Boundary terms in a cluster bound for the two-orbital Kanamori model on the honeycomb lattice at n = 2

Spin-½ electrons move on an infinite two-dimensional lattice with sites A and B in each cell. Each site i also has a second orbital, labelled i′. Each cell's bonds, with the far end's cell offset in brackets, are A–B, B–A(1,0), B–A(0,1). Each site has three bonds.

  H = Σ_bonds [−t T_ij − t′ T_i′j′] + Σ_sites [(U/2) q_i² + (U₂/2) q_i′² + ε′ q_i′ + U′ q_i q_i′ − J_H(2 S_i·S_i′ + (1/2) q_i q_i′ − P_ii′)],

with T_ij = Σ_σ (c†_iσ c_jσ + h.c.), q_i = n_i − 1, S_i the spin at i and P_ij = c†_i↑ c†_i↓ c_j↓ c_j↑ + h.c. Here t = 1, t′ = 0.2, U = 6, U₂ = 6, ε′ = 1, U′ = 4.8 and J_H = 0.6. There are n = 2 electrons per site, or 4 per cell, and e is the ground-state energy per site.

Take the cluster A00 B00 A01, with sites numbered 1 to 3 in that order. Sites are named by position, so B10 is site B of cell (1,0). Which equalities between the means of equivalent operators raise its lower bound on e most, starting from equal weights?

Bounds are rounded outwards (lower ones down, upper ones up). Gaps and percentages come from the printed numbers.

Averaging a ground state over the lattice's symmetries keeps its energy and gives equivalent terms equal means. All sites are equivalent. So if a cluster operator h has the same total coefficient, for each type of term, as one cell of H − μ Σ (q_i + q_i′), then 2e = ⟨h⟩, which is at least the lowest level λ of h over all sectors of particle number and Sᶻ. Each bound has its own best μ, and a cluster's means refer to a mixture of the lowest states of h with the right density. The cluster has the bonds 12 23. Equal weights give
  h = −1.5(T_12 + T_23) − 0.3(T_1′2′ + T_2′3′) + 2(q_1² + q_1′² + q_2² + q_2′² + q_3² + q_3′²) + 3(q_1 q_1′ + q_2 q_2′ + q_3 q_3′) − 0.8(S_1·S_1′ + S_2·S_2′ + S_3·S_3′) + 0.4(P_11′ + P_22′ + P_33′) + (2/3)(q_1′ + q_2′ + q_3′) − μ[(2/3)(q_1 + q_1′ + q_2 + q_2′ + q_3 + q_3′)],
and e ≥ −1.4403 at μ ≈ 0.00. The largest sector has 400 states. Some of the means that should agree are (uncertified)
  q_1² 0.165, q_2² 0.278;
  q_1′² 0.023, q_2′² 0.045;
  S_1·S_1′ 0.180, S_2·S_2′ 0.129.

Upper bounds come from trial states. Uncorrelated sites, filled at random so as to minimize just the on-site terms, have energy −0.3. A Hartree–Fock state (local spins up to 0.50 per orbital, hardly any net spin) gives e ≤ −0.7512. Separate strips holding 13/15 of the bonds, in matrix-product states of bond dimension 120, give e ≤ −0.7398. A gap is the distance from a lower bound to −0.7512, relative to the energy −0.3 + 0.7512 = 0.4512 gained over the uncorrelated sites.

If operators F and G are equivalent in the lattice, a multiple of F − G may be added to h, and the best one forces ⟨F⟩ = ⟨G⟩. Below, operators are averaged over the permutations generated by (1 3). For the five types of operator whose means disagree most, among simple ones on up to three orbitals, imposing just the most violated relation gives
  S_1′·S_2 − S_1·S_2′, with mean 0.139: e ≥ −1.4144;
  q_2² − q_1², with mean 0.113: e ≥ −1.3726;
  q_1² S_1′·S_2 − q_2² S_1·S_2′, with mean 0.058: e ≥ −1.3869;
  S_1·S_1′ − S_2·S_2′, with mean 0.051: e ≥ −1.4160;
  q_2² T_1′2′ − q_1² T_1′2′, with mean 0.043: e ≥ −1.4303.
Each step below makes such trials and keeps the best, reoptimizing all coefficients. An arrow is a translation, and ~ another symmetry.
step | F | G | their sites | ⟨F⟩, ⟨G⟩ before | both after | lower bound | its rise as a share of the starting gap
1 | q_2² | q_1² | B00 ~ A00 | 0.278, 0.165 | 0.250 | −1.3726 | 10%
2 | q_2 q_2′ | q_1 q_1′ | B00 ~ A00 | −0.017, −0.101 | −0.018 | −1.3181 | 7.9%
3 | q_1² S_1′·S_2 | q_2² S_1·S_2′ | A00 B00 ~ B00 A00 | 0.021, −0.034 | −0.005 | −1.2838 | 5.0%
4 | q_2′² | q_1′² | B00 ~ A00 | 0.059, 0.040 | 0.044 | −1.2711 | 1.8%
5 | S_1·S_1′ | S_2·S_2′ | A00 ~ B00 | 0.148, 0.127 | 0.143 | −1.2636 | 1.1%
6 | q_2′ q_2² | q_1′ q_1² | B00 ~ A00 | −0.001, −0.013 | −0.008 | −1.2620 | 0.2%
7 | q_1′ q_2′² | q_2′ q_1′² | A00 B00 ~ B00 A00 | 0.004, −0.005 | −0.0003 | −1.2601 | 0.3%
8 | q_2′ | q_1′ | B00 ~ A00 | −0.003, −0.012 | −0.003 | −1.2573 | 0.4%
9 | q_1² S_1′·S_2′ | q_2² S_1′·S_2′ | A00 B00 ~ B00 A00 | −0.091, −0.099 | −0.098 | −1.2552 | 0.3%

At step 2 the largest mismatch, 0.106 between S_1′·S_2 and S_1·S_2′, would have gained 0.0189, against 0.0545 for the one kept. Steps 3, 6, 7 and 9 bring in operators that h did not contain. Rounded to three decimals, the final certificate, at μ = 0.062, adds to h
  2.609(q_2² − q_1²) + 4.496(q_2 q_2′ − q_1 q_1′) + 1.555(q_1² S_1′·S_2 − q_2² S_1·S_2′) + 3.082(q_2′² − q_1′²) + 1.166(S_1·S_1′ − S_2·S_2′) + 0.104(q_2′ q_2² − q_1′ q_1²) + 1.946(q_1′ q_2′² − q_2′ q_1′²) + 1.327(q_2′ − q_1′) + 1.096(q_1² S_1′·S_2′ − q_2² S_1′·S_2′).
With 0, 1, 2, … electrons the lowest levels are about 19.25, 6.79, 1.56, −0.27, −1.68, −2.31, −2.511, −2.40, −1.72, −0.48, 2.04, 8.10, 22.75. The proved minimum gives e ≥ −2.5106/2 = −1.2553. A separate certificate, not shown, has less rounded coefficients, and its own minimum over all particle numbers gives −1.2552.

Optimizing the weights of H's terms imposes 7 relations and gives −1.2729. Whole families (on any orbitals, primed or not), with X_ij = Σ_σ (c†_iσ c_jσ + h.c.)(n_i,−σ − ½), Y_ij = Σ_σ (c†_iσ c_jσ + h.c.)(n_i,−σ − n_j,−σ)², S_ij = ½ c†_i σ c_j + h.c. (σ being the Pauli matrices) and R_kij = c†_k↑ c†_k↓ (c_i↓ c_j↑ + c_j↓ c_i↑) + h.c., add to that:
family | more relations | lower bound | share of that gap closed
+ q_k² S_i·S_j | 6 | −1.2596 | 2.5%
+ S_i·S_j | 1 | −1.2653 | 1.5%
+ q_i q_j² | 6 | −1.2670 | 1.1%
+ X_ij | 6 | −1.2679 | 1.0%
+ S_k·S_ij | 6 | −1.2715 | 0.3%
+ q_k S_i·S_j | 6 | −1.2716 | 0.2%
+ q_k T_ij | 6 | −1.2716 | 0.2%
+ q_k q_i q_j | 2 | −1.2717 | 0.2%
+ q_k² T_ij | 6 | −1.2724 | 0.1%
+ q_i² q_j² | 2 | −1.2726 | 0.1%
+ the families on up to two orbitals together | 21 | −1.2592 | 2.6%
+ the families on up to three orbitals together | 59 | −1.2520 | 4.0%
The first eight families' largest mismatches at the optimized weights are q_1² S_1′·S_2 0.007 against q_2² S_1·S_2′ −0.034; S_1′·S_2 −0.122 against S_1·S_2′ −0.265; q_1′ q_2′² 0.004 against q_2′ q_1′² −0.005; X_1′2′ 0.020 against X_2′1′ −0.029; S_2·S_1′2′ 0.005 against S_1·S_1′2′ −0.008; q_2′ S_1·S_1′ −0.001 against q_1′ S_2·S_2′ −0.002; q_2 T_1′2′ 0.018 against q_1 T_1′2′ −0.001; q_1 q_1′ q_2′ 0.002 against q_1′ q_2 q_2′ −0.002.
The families R_kij, q_i q_j, T_ij, P_ij and Y_ij, with twelve relations in all, gain next to nothing alone and have no row. The last row took 4 s from a warm start, and the nine chosen relations reach 98% of its gain over their starting point.

The gap 0.5008 of the best bound splits among the terms of H by the difference of their uncertified means:
term | coefficient per site | mean in the bound | in the best trial state | part of the gap
q_i² | 3 | 0.2146 | 0.1186 | −0.288
q_i′² | 3 | 0.0314 | 0.0056 | −0.077
q_i q_i′ | 4.5 | −0.0120 | 0.0000 | 0.054
S_i·S_i′ | −1.2 | 0.1424 | 0.2171 | −0.090
P_ii′ | 0.6 | −0.0059 | 0.0000 | 0.004
q_i′ | 1 | −0.0010 | 0.0000 | 0.001
T_ij | −1.5 | 1.0936 | 0.5510 | 0.814
T_i′j′ | −0.3 | 0.4001 | 0.1221 | 0.083

Result: −1.2520 ≤ e ≤ −0.7512, a gap of 111%. The lower bound comes from adding the families on up to three orbitals together, by a separate certificate that is not shown.